Carrying a lower bound's operators from one molecule to another: 8 electrons in 6 orbitals of tetrafluoroethylene with its C4–F6 bond stretched to 1.95 Å

Tetrafluoroethylene (C₂F₄, SMILES FC(F)=C(F)F, with its heavy atoms numbered from the left), with its C4–F6 bond stretched from 1.32 to 1.95 Å. It lies in the xy plane. Bond lengths in Å: C2–C4 1.33. We keep 8 electrons in 6 atom-centred combinations of RHF/6-31G orbitals, and freeze the other 40. They are 1 = sp(C4→F6), 2 = p(F6→C4), 3 = p(F6), 4 = pz(F6), 5 = pz(C2), 6 = pz(C4).

Let a_p and b_p remove an up and a down electron from orbital p, and E_pq = a_p†a_q + b_p†b_q. Then H = Σ h_pq E_pq + ½ Σ (pq|rs) (E_pq E_rs − δ_qr E_ps) is defined by these rounded integrals, with h_pq = h_qp and (pq|rs) = (qp|rs) = (rs|pq). Any others are set to zero. That can drop small repulsion integrals, apart from their mean field, which we add to h. With that and the rounding, this H is only a model of the active space. Energies are in millihartree.
h11 = −3046, h22 = −4884, h33 = −4784, h44 = −4799, h55 = −2003, h66 = −2633, h12 = −113, h13 = −2, h23 = 6, h45 = −3, h46 = −3, h56 = −182
(11|11) = 698, (11|22) = 367, (11|33) = 324, (11|44) = 323, (11|55) = 304, (11|66) = 573, (22|22) = 913, (22|33) = 810, (22|44) = 814, (22|55) = 190, (22|66) = 282, (33|33) = 899, (33|44) = 815, (33|55) = 177, (33|66) = 255, (44|44) = 910, (44|55) = 176, (44|66) = 255, (55|55) = 641, (55|66) = 337, (66|66) = 627
(12|12) = 8, (13|13) = 2, (14|14) = 2, (15|15) = 2, (16|16) = 52, (23|23) = 50, (24|24) = 50, (34|34) = 45, (56|56) = 5
(11|12) = 5, (11|56) = −3, (22|12) = −12, (22|23) = −2, (22|45) = 2, (22|46) = −5, (33|12) = −13, (33|23) = −2, (33|45) = 2, (33|46) = −6, (44|12) = −14, (44|23) = −2, (44|45) = 2, (44|46) = −7, (55|13) = 4, (55|23) = 3, (55|46) = −2, (66|12) = −6, (66|46) = −5, (66|56) = 2
(12|46) = 2, (14|16) = 3, (15|16) = −3, (16|24) = 5

E₀ is the lowest energy of this finite-basis H for 8 electrons with total spin 0. ⟨H⟩ is linear in the moments γ_pq = ⟨E_pq⟩ and Γ(pq|rs) = ⟨E_pq E_rs⟩ − δ_qr γ_ps, the spin-free one- and two-electron reduced density matrices (RDMs). As H is real, we can take the state to be real, with γ_pq = γ_qp and Γ(pq|rs) = Γ(rs|pq) = Γ(qp|sr). Minimizing ⟨H⟩ over all values of the moments that meet a chosen set of necessary conditions is a semidefinite program, and gives a lower bound (the variational 2-RDM method, or bootstrap).

Our operators are the excitations E_pq, the triplet excitations M_pq = √6 b_p†a_q, the singlet pairs S_pq = b_q a_p + b_p a_q, the triplet pairs T_pq = √6 a_q a_p, the hole pairs S† and T†, and c_p = √2 a_p and c†. The square roots only clear fractions. Averaging a state over all directions of its spin leaves γ and Γ unchanged, so we always do so, for trial states too. Then γ and Γ determine the averages of our operators' products. Normal ordering gives
⟨E_pq†E_rs⟩ = δ_pr γ_qs + Γ(qp|rs)
⟨M_pq†M_rs⟩ = 3δ_pr γ_qs − Γ(qp|rs) − 2Γ(qs|rp)
⟨S_pq†S_rs⟩ = Γ(pr|qs) + Γ(ps|qr)
⟨T_pq†T_rs⟩ = Γ(pr|qs) − Γ(ps|qr)
For holes, add 2δ_pq w_rs + 2δ_rs w_pq − δ_ps w_rq − δ_rq w_ps to each Γ(pq|rs), where w = δ − γ.

The N-representability conditions that we impose are:
- Sum rules, two for the number of electrons and one for the total spin: Σ γ_pp = 8, Σ_r Γ(pq|rr) = 7γ_pq and Σ_r Γ(pr|rq) = −2γ_pq.
- Box bounds: 0 ≤ γ_pp ≤ 2, 0 ≤ Γ(pp|qq) ≤ 4, and any other γ is within ±1 and Γ within ±2.
- ⟨A†A⟩ ≥ 0 for each single operator A above.
- The square O†O has ⟨O†O⟩ ≥ 0 for every real combination O of the operators in a chosen basis, so that their moment matrix ⟨A†B⟩ is positive semidefinite. It has a block for each type of operator, and the constant 1 counts as type E. Complete blocks give the P (S, T), Q (S†, T†) and G (E, M) conditions.

This H is small enough to diagonalize, so we do that first. To make a trial state, we take the main kets of the exact lowest state, and optimize and round their amplitudes. This trial state, which we don't normalize, gives an upper bound. In its kets, pq creates the singlet pair a_p†b_q† + a_q†b_p†, and pp creates a_p†b_p†.
ψ = 50|12 33 44 56⟩ + 43|22 33 44 56⟩ + 34|22 33 44 66⟩ + 33|12 33 44 66⟩ + 32|12 33 44 55⟩ + 25|22 33 44 55⟩ + 17|11 33 44 56⟩ + 13|11 33 44 55⟩ + 11|11 33 44 66⟩ − 6|22 33 45 66⟩ + 5|16 25 33 44⟩ + 4|22 33 46 55⟩ − 3|12 33 45 66⟩ − 2|11 22 33 44⟩ + 2|12 33 46 55⟩
Its energy is U ≈ −19029.470, and its correlation energy, counted from the determinant of its most occupied natural orbitals, is 83. The orbitals hold 0.76, 1.24, 2.00, 1.99, 0.97 and 1.04 electrons. By the gap we mean U minus the lower bound, and by a gain or loss a rise or fall of the lower bound. We also solve with complete blocks beforehand, and use that bound and E₀ to judge our progress and decide when to stop.

We start with these operators in the basis:
Complete blocks: E, M
The bound is then −19042.95.

At each step we look for single operators or small groups that would rule out the current minimizer, and shortlist them, mainly by cheap estimates that use ψ. We try each candidate by solving again, and keep the one that raises the bound most per operator. Those that we show or work through are picked afterwards: the winner, and a sample that favours large gains and violations. Choices are made before rounding, and ties or very near ties are broken arbitrarily. Gains, losses and computed bounds follow from the rounded gaps, so a very small gain or loss shows as zero. Moments, matrix entries, weights and other diagnostics are each rounded from unrounded values, so they can disagree in the last digits, or show as zero when small. Numbers are computed in floating point unless they are called proved. Proved bounds are rounded outwards, and the windows between them come from the printed numbers, as do percentages. By the minimizer we mean the optimal moments, taken near their analytic centre if they aren't unique.

The dual solution is a certificate: it writes ⟨H⟩ as the bound plus nonnegative terms, such as weighted squares. A term's slack is its value in ψ, so the slacks add up to the gap and show where the bound, or ψ, falls short. In a tight certificate, an operator's square can therefore have a large weight only if the operator nearly annihilates ψ. A certificate's split into squares isn't unique, so squares that we quote in different places can come from different splits. If a square averages to −v at the minimizer, forcing it up to zero should raise the bound by about kv²/2, where k is its stiffness. A new operator often gains more than that, since it allows other squares too. One extra solve gives the stiffness of every square: 1/k = gᵀ(∇²Φ)⁻¹g, where g is the gradient of that average with respect to the independent moments, and Φ = −μ Σ log det is the interior-point solver's barrier, summed over the blocks and scalar inequalities, at the central path's point with μ = gap/200.

Step 1. The gap is 13.48. We try 12 candidates, and show 9.
Slack in each block or other part of the certificate, leaving out any that rounds to zero: single operators 0.7, E 7.1, M 5.7.
(a) The minimizer has Γ(23|23) = −0.062 (0.00 in ψ; coefficient 50 in ⟨H⟩, counting every term with this moment), γ22 = 1.259, γ33 = 1.989, Γ(22|22) = 0.59 and Γ(33|33) = 1.979. For O = S33† + 0.6 S22†,
⟨O†O⟩ = [4 − 4γ33 + 2Γ(33|33)] + 0.36[4 − 4γ22 + 2Γ(22|22)] + 2.4Γ(23|23) = 0.002 + 0.052 − 0.149 = −0.095, against 0.063 in ψ.
Adding S22† and S33† would give the enlarged matrix the lowest eigenvalue −0.072, whose eigenvector's square has stiffness 370, which suggests a gain of 1.0. They gain 1.66.
(b) The minimizer has γ22 = 1.259 (1.238 in ψ). For A = T24† and B = T26†,
⟨A†A⟩ = 6 − 3γ22 − 3γ44 + Γ(22|44) − Γ(24|42) = 0
⟨A†B⟩ = −3γ46 + Γ(22|46) − Γ(24|62) = −0.092, ⟨B†B⟩ = 6 − 3γ22 − 3γ66 + Γ(22|66) − Γ(26|62) = 1.07
So O = A + 0.1B has ⟨O†O⟩ = −0.0077, against 0.0025 in ψ.
Adding T24† and T26† would give eigenvalue −0.0079 and stiffness 7300, so we expect 0.23. They gain 0.25.
(c) The minimizer has γ22 = 1.259 (1.238 in ψ). For A = S22† and B = S12†,
⟨A†A⟩ = 4 − 4γ22 + 2Γ(22|22) = 0.140
⟨A†B⟩ = −2γ12 + 2Γ(12|22) = −0.459, ⟨B†B⟩ = 2 − γ11 − γ22 + Γ(11|22) + Γ(12|21) = 1.32
So O = A + 0.3B has ⟨O†O⟩ = −0.017, against 0.0061 in ψ.
Adding S12† and S22† would give eigenvalue −0.018 and stiffness 920, so we expect 0.15. They gain 0.15.
Gains from other candidates: S11, S55 and S56 → 1.79; S11, S56 and S66 → 1.78; S11†, S12† and S66† → 1.95; S22† and S44† → 1.37; S22†, S55† and S56† → 1.65; S33† and S44† → 0.46.
We keep S22† and S33†. The new certificate has S22† in the square of S33† + 0.09 S22†, with weight 147, and its cross terms with S22† supply all of the coefficient 50 of Γ(23|23) in ⟨H⟩.

Step 2. The gap is 11.82. We try 16 candidates.
The off-diagonal moments that lower the minimizer's energy most, relative to ψ, are Γ(16|16) = −0.19 (−0.01 in ψ; coefficient 52 in ⟨H⟩), Γ(24|24) = −0.06 (0.00 in ψ; coefficient 50 in ⟨H⟩) and Γ(23|32) = −1.252 (−1.238 in ψ; coefficient 50 in ⟨H⟩).
As a check, we then solve for each operator not yet in block S†, with these gains: S11† → 0.04; S12† → 0.30; S13† → 0.01; S14† → 0.00; S15† → 0.00; S16† → 0.00; S23† → 0.01; S24† → 0.00; S25† → 0.00; S26† → 0.00; S34† → 0.00; S35† → 0.00; S36† → 0.00; S44† → 1.30; S45† → 0.00; S46† → 0.03; S55† → 0.01; S56† → 0.01; S66† → 0.01.
The best of these is also the best of our candidates. We keep S44†, which puts a singlet pair into pz(F6). Since S44† puts an electron into the nearly full pz(F6), it nearly annihilates ψ, and its square averages to about 0 there. The new certificate has S44† in the square of S44† + 0.18 S33† + 0.18 S22†, with weight 63, and its cross terms with S44† supply 44 of the coefficient 50 of Γ(24|24) in ⟨H⟩.

Step 3. The gap is 10.52. We try 15 candidates, and show 8.
add | lowest eigenvector of the enlarged matrix | eigenvalue −v | eigenvector's square in ψ | k | kv²/2 | gain
S11, S56, S66 | 0.7 S66 + 0.6 S11 − 0.4 S56 | −0.18 | 0.089 | 120 | 1.9 | 2.32
S11† | 0.8 S22† + 0.6 S44† − 0.3 S11† − 0.07 S33† | −0.017 | 0.0043 | 630 | 0.09 | 0.21
S12† | 0.8 S22† + 0.5 S44† + 0.3 S12† + 0.06 S33† | −0.032 | 0.0011 | 760 | 0.39 | 0.64
S12†, S55†, S56† | 0.7 S22† + 0.6 S55† + 0.3 S56† + 0.1 S12† + … | −0.21 | 0.037 | 73 | 1.6 | 3.03
S55†, S56† | 0.7 S55† + 0.6 S22† + 0.4 S56† + 0.1 S44† + … | −0.19 | 0.072 | 82 | 1.5 | 2.05
S55†, S56†, S66† | 0.6 S22† + 0.5 S55† + 0.5 S56† + 0.4 S66† + … | −0.24 | 0.085 | 65 | 1.9 | 2.40
S66† | 0.7 S44† + 0.6 S22† + 0.3 S66† + 0.1 S33† | −0.029 | 0.13 | 120 | 0.05 | 0.11
T24†, T26† | T24† + 0.07 T26† | −0.0050 | 0.00065 | 16000 | 0.20 | 0.28
We keep S55† and S56†. The operator S56† + S55† puts an electron into the bonding combination of pz(C4) and pz(C2), φ6 + φ5 (where φ_p is orbital p), which already holds 1.93 electrons. So its square averages to only 0.11 in ψ, against 1.3 for S56† alone. The new certificate has S56† in the square of S55† + 0.68 S56† + 0.42 S22† + …, with weight 16.

With 5 operators added, the gap is 8.47. We stop here, and accept this gap against the 3.51 that complete blocks would leave. We try removing each operator in turn, and drop 26 that add little. We keep these, with a gap of 9.09:
Block E: all but E14, E33, E34, E35, E36, E43, E53 and E63
Block M: M12, M14, M15, M21, M22, M25, M26, M41, M42, M45, M46, M51, M52, M55, M56, M62, M65, M66
Block S†: S22†, S33†, S44†, S55†, S56†

The sum-of-squares certificate for the conditions that we chose, rounded to rational numbers and verified in exact arithmetic, proves E₀ ≥ −19038.56. These are some of its main squares:
weight | operator | slack
366 | E55 + 0.48 E66 − 0.19 E56 − 1.33 + … | 0.9
235 | E66 + 0.51 E11 + 0.31 E56 − 1.24 + … | 1.2
154 | E22 + 0.68 E44 − 0.59 E21 − 2.05 + … | 0.4
45 | M21 − 0.57 M22 − 0.26 M12 − 0.1 M55 + … | 0.2
The sum E55 + E66 counts the electrons in pz(C2) and pz(C4) together, and that number fluctuates much less than its parts: its variance is 0.0086 in ψ, against 0.32 for E55 alone.
The operator E22 − 1.3 E21 takes an electron from the antibonding combination of p(F6→C4) and sp(C4→F6), φ2 − 1.3φ1, which holds only 0.12 electrons. So its square averages to only 0.41 in ψ, against 1.8 for E22 alone.
The operator M22 + 0.8 M12 puts an electron into the bonding combination of p(F6→C4) and sp(C4→F6), φ2 + 0.8φ1, which already holds 1.88 electrons. So its square averages to only 0.18 in ψ, against 2.0 for M22 alone.

With the trial state, we have proved −19038.56 ≤ E₀ ≤ −19029.47, a window of 9.09, or 11% of ψ's correlation energy. Our earlier diagonalization gave E₀ ≈ −19029.99, so the lower bound is off by 8.57 and the upper by 0.52.

The next molecule: trans-diazene (H₂N₂, SMILES [H]/N=N/[H], with its heavy atoms numbered from the left), turned about its N2–N3 bond so that the dihedral H1–N2–N3–H4 is 92° (from 180°). Bond lengths in Å: N2–N3 1.23. We keep 8 electrons in 6 atom-centred combinations of RHF/6-31G orbitals, and freeze the other 8. They are 1 = sp(N2→N3), 2 = sp(N3→N2), 3 = sp(N3), 4 = p(N3), 5 = sp(N2), 6 = p(N2). We choose molecules whose active orbitals, when localized, have the same pattern of σ and π bonds, if any. We number each one's orbitals to match the last as well as we can, by their integrals and mean-field density, and carry each operator over by those numbers. H now has these integrals:
h11 = −4451, h22 = −4451, h33 = −3855, h44 = −3877, h55 = −3855, h66 = −3877, h12 = −712, h13 = 36, h14 = −38, h15 = −195, h16 = −2, h23 = −195, h24 = −2, h25 = 36, h26 = −38, h34 = 1, h35 = 130, h36 = 4, h45 = 4, h46 = −51, h56 = 1
(11|11) = 973, (11|22) = 600, (11|33) = 402, (11|44) = 444, (11|55) = 667, (11|66) = 723, (22|22) = 973, (22|33) = 667, (22|44) = 723, (22|55) = 402, (22|66) = 444, (33|33) = 787, (33|44) = 641, (33|55) = 293, (33|66) = 328, (44|44) = 722, (44|55) = 328, (44|66) = 364, (55|55) = 787, (55|66) = 641, (66|66) = 722
(12|12) = 17, (13|13) = 10, (15|15) = 56, (16|16) = 74, (23|23) = 56, (24|24) = 74, (25|25) = 10, (34|34) = 71, (46|46) = 6, (56|56) = 71
(11|12) = 27, (11|13) = −55, (11|14) = 15, (11|15) = 30, (11|23) = 25, (11|34) = 6, (11|35) = −14, (11|46) = −18, (11|56) = 8, (22|12) = 27, (22|15) = 25, (22|23) = 30, (22|25) = −55, (22|26) = 15, (22|34) = 8, (22|35) = −14, (22|46) = −18, (22|56) = 6, (33|12) = −7, (33|13) = 28, (33|15) = 11, (33|23) = 18, (33|24) = 10, (33|25) = −40, (33|26) = 9, (33|36) = 6, (33|46) = −21, (33|56) = 4, (44|13) = 12, (44|15) = 21, (44|23) = 10, (44|24) = −10, (44|25) = −38, (44|26) = 10, (44|34) = −9, (44|35) = −6, (44|36) = 4, (44|46) = −21, (55|12) = −7, (55|13) = −40, (55|14) = 9, (55|15) = 18, (55|16) = 10, (55|23) = 11, (55|25) = 28, (55|34) = 4, (55|45) = 6, (55|46) = −21, (66|13) = −38, (66|14) = 10, (66|15) = 10, (66|16) = −10, (66|23) = 21, (66|25) = 12, (66|35) = −6, (66|45) = 4, (66|46) = −21, (66|56) = −9
(12|13) = −4, (12|15) = 6, (12|23) = 6, (12|25) = −4, (12|35) = −4, (12|46) = 5, (13|15) = −6, (13|23) = −5, (13|25) = −4, (14|34) = 5, (15|23) = −9, (15|25) = −5, (15|35) = −6, (15|56) = 5, (16|24) = 19, (16|34) = 8, (16|36) = −6, (16|56) = 34, (23|25) = −6, (23|34) = 5, (23|35) = −6, (24|34) = 34, (24|45) = −6, (24|56) = 8, (26|56) = 5, (34|36) = −5, (34|45) = −4, (36|56) = −4, (45|56) = −5

As before, we first diagonalize H, solve with complete blocks, and make a trial state:
ψ = 100|12 33 46 55⟩ + 84|11 33 46 55⟩ + 84|22 33 46 55⟩ + 72|11 33 44 55⟩ + 72|22 33 55 66⟩ + 64|12 33 44 55⟩ + 64|12 33 55 66⟩ + 44|11 33 55 66⟩ + 44|22 33 44 55⟩ − 7|11 33 44 66⟩ + 7|16 24 33 55⟩ − 7|22 44 55 66⟩ − 6|12 33 44 66⟩ − 6|12 44 55 66⟩ − 5|11 25 33 66⟩ − 5|13 22 44 55⟩ − 4|11 22 33 55⟩ + 4|11 23 44 55⟩ − 4|11 44 55 66⟩ + 4|15 22 33 66⟩ − 4|22 33 44 66⟩ − 4|33 44 55 66⟩ − 3|11 22 33 46⟩ − 3|11 22 46 55⟩ − 3|11 23 55 66⟩ − 3|15 22 33 44⟩ + 2|11 25 33 44⟩ − 2|11 25 33 46⟩ − 2|13 22 46 55⟩ + 2|13 22 55 66⟩
Its energy is U ≈ −19688.550, and its correlation energy, counted from the determinant of its most occupied natural orbitals, is 80. The orbitals hold 1.00, 1.00, 2.00, 1.00, 2.00 and 1.00 electrons.

With the same 52 operators, the bound is −20623 and the gap is 934. This is what removing some of them would lose, for the last H and for this one:
operator | loss before | loss now
E13 | 4.31 | 106
E16 | 114.2 | 164
E24 | 0.31 | 25
E26 | 2.32 | 31
E45 | 0.52 | 6
E61 | 113.1 | 178
M22 | 31.1 | 25
M45 | 0.23 | 0
S22† | 13.66 | 6

In tables, O combines the new operators, and perhaps some already in the basis, so that its square has a negative average at the minimizer.

Steps 1 to 4, showing only what we keep:
step | gap | add | O | ⟨O†O⟩ | in ψ | gain
1 | 934 | E34 | E34 + 0.7 E42 + 0.7 E61 | −5.5 | 0.02 | 531
2 | 403 | E35 | E35 − 0.7 E22 + 0.7 E66 | −5.3 | 0.31 | 174
3 | 228.7 | E36 | E36 + 0.7 E44 − 0.7 E66 | −5.0 | 0.63 | 141.7
4 | 87.0 | E43 | E36 − 0.8 E43 | −2.5 | 0.57 | 25.1

Step 5. The gap is 61.9. We try 31 candidates, and show 11.
Slack by part: single operators 1, E 53, M 5, S† 3.
Terms with most slack, taking at most one from each block: the square of E66 + 0.72 E55 + 0.71 E11 − 3.61 + … with weight 279 has 16; the square of S33† + 0.62 S55† + 0.29 S22† + 0.26 S44† + … with weight 52 has 3.2.
(a) The minimizer has Γ(33|33) = 1.90 (1.99 in ψ) and Γ(23|33) = 0.040 (0.015 in ψ; coefficient 36 in ⟨H⟩). For A = S33† and B = S23†,
⟨A†A⟩ = 4 − 4γ33 + 2Γ(33|33) = 0.029
⟨A†B⟩ = −2γ23 + 2Γ(23|33) = 0.055, ⟨B†B⟩ = 2 − γ22 − γ33 + Γ(22|33) + Γ(23|32) = 0.054
So O = A − 0.8B has ⟨O†O⟩ = −0.024, against 0.0078 in ψ.
Adding S23† would give eigenvalue −0.027 and stiffness 400, so we expect 0.1. It gains 0.5.
(b) The minimizer has Γ(46|46) = −0.21 (0.30 in ψ; coefficient 6 in ⟨H⟩), γ44 = 1.00, γ46 = 0.84, γ66 = 1.08, Γ(44|66) = 0.89, Γ(46|64) = 0.64, Γ(46|66) = 0.45 and Γ(66|66) = 0.33. For O = M64 − 0.9 M46 − 0.8 M66,
⟨O†O⟩ = [3γ44 − 2Γ(44|66) − Γ(46|64)] + 0.81[3γ66 − 2Γ(44|66) − Γ(46|64)] + 0.64[3γ66 − 3Γ(66|66)] + 5.4Γ(46|46) − 1.6[3γ46 − 3Γ(46|66)] − 4.32Γ(46|66) = 0.58 + 0.66 + 1.44 − 1.13 − 1.87 − 1.94 = −2.26, against 0.48 in ψ.
Adding M64 would give eigenvalue −0.93 and stiffness 26, so we expect 11. It gains 17.8.
(c) The minimizer has Γ(14|43) = −0.48 (0.01 in ψ; coefficient 10 in ⟨H⟩), Γ(14|41) = −0.49, Γ(14|42) = −0.54, Γ(24|42) = −0.56, Γ(24|43) = −0.08 and Γ(34|43) = −0.94. For O = E34 + 0.9 E14 + 0.6 E24,
⟨O†O⟩ = [γ44 + Γ(34|43)] + 0.81[γ44 + Γ(14|41)] + 0.36[γ44 + Γ(24|42)] + 1.8Γ(14|43) + 1.2Γ(24|43) + 1.08Γ(14|42) = 0.06 + 0.41 + 0.16 − 0.86 − 0.10 − 0.58 = −0.91, against 0.069 in ψ.
Adding E14 would give eigenvalue −0.51 and stiffness 63, so we expect 8.2. It gains 16.9.
Gains from other candidates: M35 → 5.2; M44 → 1.5; M61 → 2.7; S12† → 5.3; S25† → 1.2; T12†, T13† and T46† → 7.8; T12† and T23† → 6.8; c1†, c2† and c3† → 4.2.
We keep M64, which moves an electron from p(N3) to p(N2) and flips its spin. The operator M64 − M66 takes an electron from the antibonding combination of p(N3) and p(N2), φ4 − φ6, which holds only 0.09 electrons. So its square averages to only 0.25 in ψ, against 1.0 for M64 alone. The new certificate has M64 in the square of M66 + 0.83 M46 − 0.82 M64 + 0.35 M52 + …, with weight 15, and its cross terms with M64 supply −76 of the coefficient −102 of γ46 in ⟨H⟩.

Step 6. The gap is 44.1. We try 30 candidates, and show 11.
Terms with most slack: the square of E26 − 0.99 E34 + 0.9 E16 + 0.8 E56 + … with weight 21 has 12; the square of S33† + 0.71 S55† + 0.29 S22† + 0.27 S44† + … with weight 47 has 2.8.
(a) The minimizer has Γ(34|36) = 0.27 (0.04 in ψ; coefficient −10 in ⟨H⟩) and Γ(33|33) = 1.82 (1.99 in ψ). For A = S33†, B = S46† and C = S44†,
⟨A†A⟩ = 4 − 4γ33 + 2Γ(33|33) = 0.03
⟨A†B⟩ = 2Γ(34|36) = 0.54, ⟨B†B⟩ = 2 − γ44 − γ66 + Γ(44|66) + Γ(46|64) = 1.23
⟨A†C⟩ = 2Γ(34|34) = −0.06, ⟨B†C⟩ = −2γ46 + 2Γ(44|46) = −0.87, ⟨C†C⟩ = 4 − 4γ44 + 2Γ(44|44) = 0.57
So O = A − 0.7B − 0.6C has ⟨O†O⟩ = −0.58, against 0.083 in ψ.
Adding S46† would give eigenvalue −0.37 and stiffness 37, so we expect 2.5. It gains 3.8.
(b) The minimizer has Γ(14|43) = −0.45 (0.01 in ψ; coefficient 10 in ⟨H⟩), γ44 = 1.07, Γ(14|41) = −0.52, Γ(14|42) = −0.56, Γ(24|42) = −0.59, Γ(24|43) = −0.11 and Γ(34|43) = −0.98. For O = E34 + 0.9 E14 + 0.7 E24,
⟨O†O⟩ = [γ44 + Γ(34|43)] + 0.81[γ44 + Γ(14|41)] + 0.49[γ44 + Γ(24|42)] + 1.8Γ(14|43) + 1.4Γ(24|43) + 1.26Γ(14|42) = 0.09 + 0.45 + 0.24 − 0.81 − 0.15 − 0.71 = −0.89, against 0.042 in ψ.
Adding E14 would give eigenvalue −0.47 and stiffness 58, so we expect 6.4. It gains 17.5.
Gains from other candidates: E53 → 4.9; M16 → 2.0; M31 → 5.1; M33 → 1.8; M35 → 4.4; M43 → 0.4; M44 → 5.2; S15† → 1.8; T12† and T23† → 5.9.
We keep E14, which moves an electron from p(N3) to sp(N2→N3). The operator E14 + E24 puts an electron into the bonding combination of sp(N2→N3) and sp(N3→N2), φ1 + φ2, which already holds 1.98 electrons. So its square averages to only 0.022 in ψ, against 0.51 for E14 alone. The new certificate has E14 in the square of E24 + 0.83 E14 + 0.39 E34 − 0.3 E26 + …, with weight 55.

Step 7. The gap is 26.59. We try 29 candidates, and show 11.
Slack by part: single operators 0.1, E 22.1, M 2.3, S† 2.1.
Terms with most slack: the square of E56 + 0.54 E16 + 0.53 E65 + 0.61 + … with weight 57 has 7; the square of S33† + 0.78 S55† + 0.26 S44† + 0.25 S22† + … with weight 49 has 2.0.
(a) The minimizer has Γ(44|66) = 0.83 (0.69 in ψ) and Γ(46|46) = 0.20 (0.30 in ψ; coefficient 6 in ⟨H⟩). For A = M66, B = M46, C = M64 and D = M31,
⟨A†A⟩ = 3γ66 − 3Γ(66|66) = 2.077
⟨A†B⟩ = −3Γ(46|66) = −1.2916, ⟨B†B⟩ = 3γ66 − 2Γ(44|66) − Γ(46|64) = 0.967
⟨A†C⟩ = 3γ46 − 3Γ(46|66) = 1.2592, ⟨B†C⟩ = −3Γ(46|46) = −0.6073, ⟨C†C⟩ = 3γ44 − 2Γ(44|66) − Γ(46|64) = 0.989
⟨A†D⟩ = −Γ(13|66) − 2Γ(16|63) = 0.0404, ⟨B†D⟩ = −Γ(13|46) − 2Γ(16|43) = 0.0474, ⟨C†D⟩ = −Γ(13|64) − 2Γ(14|63) = 0.036, ⟨D†D⟩ = 3γ11 − 2Γ(11|33) − Γ(13|31) = 0.091
So O = A + 0.9B − 0.7C − 0.6D has ⟨O†O⟩ = −0.014, against 0.026 in ψ.
Adding M31 would give eigenvalue −0.034 and stiffness 63, so we expect 0.04. It gains 0.11.
(b) The minimizer has Γ(13|53) = −0.17 (0.00 in ψ; coefficient 0 in ⟨H⟩), γ11 = 1.00, γ33 = 1.94, γ55 = 1.95, Γ(11|55) = 1.94, Γ(15|51) = −0.98 and Γ(33|33) = 1.90. For O = S15† + S33†,
⟨O†O⟩ = [2 − γ11 − γ55 + Γ(11|55) + Γ(15|51)] + [4 − 4γ33 + 2Γ(33|33)] + 4Γ(13|53) = 0.01 + 0.04 − 0.68 = −0.63, against 0.009 in ψ.
Adding S15† would give eigenvalue −0.34 and stiffness 27, so we expect 1.6. It gains 1.24.
(c) The minimizer has Γ(56|56) = −0.17 (−0.03 in ψ; coefficient 71 in ⟨H⟩), Γ(55|55) = 1.91 (1.99 in ψ), γ55 = 1.949, γ66 = 1.05 and Γ(66|66) = 0.35. For O = S55† + 0.5 S66†,
⟨O†O⟩ = [4 − 4γ55 + 2Γ(55|55)] + 0.25[4 − 4γ66 + 2Γ(66|66)] + 2Γ(56|56) = 0.024 + 0.125 − 0.340 = −0.191, against 0.11 in ψ.
Adding S66† would give eigenvalue −0.22 and stiffness 2.2, so we expect 0.05. It gains 5.45.
Gains from other candidates: E53 → 1.50; M11 → 1.31; M16 → 1.31; M31, M32 and M53 → 1.62; M44 → 2.82; M61 → 0.97; S25† → 1.48; S46† → 2.85.
We keep S66†, which puts a singlet pair into p(N2). To see why S55† and S66† go together, note that S55†|12 33 44 66⟩ = S66†|12 33 44 55⟩. These kets have amplitudes −6 and 64 in ψ, so they cancel in S55† + 0.094 S66†. Its square averages to 0.00079 in ψ, against 0.0064 for S55† alone. The new certificate has S66† in the square of S55† + 0.19 S66† + 0.13 S22† + …, with weight 82, and its cross terms with S66† supply 63 of the coefficient 71 of Γ(56|56) in ⟨H⟩.

Steps 8 to 10, showing only what we keep:
step | gap | add | O | ⟨O†O⟩ | in ψ | gain
8 | 21.14 | M44 | M46 − 0.9 M44 − 0.4 M64 | −0.083 | 0.024 | 2.86
9 | 18.28 | S25† | S25† − S33† | −0.53 | 0.011 | 2.23
10 | 16.05 | S13† | S13† − 0.7 S66† + 0.6 S44† | −0.29 | 0.038 | 1.62

With 10 operators added, the gap is 14.43. We stop here to keep the program small. We try removing each operator in turn, and drop M26, M45, M52, M65, M66 and S56†, which add little. The gap is then 15.07.

The sum-of-squares certificate for the conditions that we chose, rounded to rational numbers and verified in exact arithmetic, proves E₀ ≥ −19703.63. These are some of its main squares:
weight | operator | slack
415 | E22 + 0.44 E12 − 0.3 E21 − 0.83 + … | 0.9
403 | E11 + 0.57 E55 + 0.54 E66 − 2.59 + … | 1.2
139 | E42 − 0.53 E41 + 0.39 E61 + 0.27 + … | 0.9
116 | M22 + 0.65 M12 − 0.53 M21 + 0.22 M44 + … | 0.7

With the trial state, we have proved −19703.63 ≤ E₀ ≤ −19688.54, a window of 15.09, or 19% of ψ's correlation energy. Our earlier diagonalization gave E₀ ≈ −19689.67, so the lower bound is off by 13.96 and the upper by 1.13.

Here is a summary, with the gap that each H has if we give it the final basis, or complete blocks:
molecule | gap at first | added | dropped | kept | gap then | with the final basis | with complete blocks
1 | 13.48 | 5 | 26 | 52 | 9.09 | 31.1 | 3.51
2 | 934 | 10 | 6 | 56 | 15.07 | 15.07 | 4.35